IMS localization for one electron and a row of nuclei

(a) One electron has H = −∇² − Σ2Zᵢ/rᵢ in Rydberg units, with fixed charges Z = (3, 1) on a line at x = (0, 6). Enclose its lowest energy E₀, without the nuclei's repulsion.
(b) As in (a), with x = (0, 24).

Bounds are rounded outwards (lower ones down, upper ones up), and each ramp's cost is rounded up. Percentage gaps come from the rounded numbers as printed.

(a) Sharing the kinetic energy in proportion to the charges gives the united atom's energy. The united atom gives E₀ ≥ −(3 + 1)² = −16. To use the distances, write H = ΣJHJ − Σ|∇J|² for cut-offs J on overlapping slabs, with ΣJ² = 1. A cosine ramp of width w costs π²/(4w²) < 5/(2w²), and a slab pays for its narrower ramp. With the kinetic energy a slab's own nucleus gives at least −Z², and each other one at least −2Z over its distance from the slab.

With the ramp on [1, 4], the slabs give
  around x = 0: −9 − 1 − 5/18 = −185/18 > −10.28
  around x = 6: −1 − 6 − 5/18 = −131/18 > −7.28
and E₀ is at least the least of these.

The 1s state of charge Z has ⟨1/r⟩ = 1/R − (1/R + Z)e^(−2ZR) about a point at distance R. The 1s state at x = 0 gives E₀ ≤ −9 − 1/3 + 19e^(−36)/3 < −9.33.

So −10.28 ≤ E₀ ≤ −9.33, a gap of 10% of the upper bound's size.

(b) The united atom gives E₀ ≥ −(3 + 1)² = −16.

With the ramp on [1, 9], the slabs give
  around x = 0: −9 − 2/15 − 5/128 = −17611/1920 > −9.173
  around x = 24: −1 − 6 − 5/128 = −901/128 > −7.040
and E₀ is at least the least of these.

The 1s state at x = 0 gives E₀ ≤ −9 − 1/12 + 73e^(−144)/12 < −9.083.

So −9.173 ≤ E₀ ≤ −9.083, a gap of 0.99% of the upper bound's size.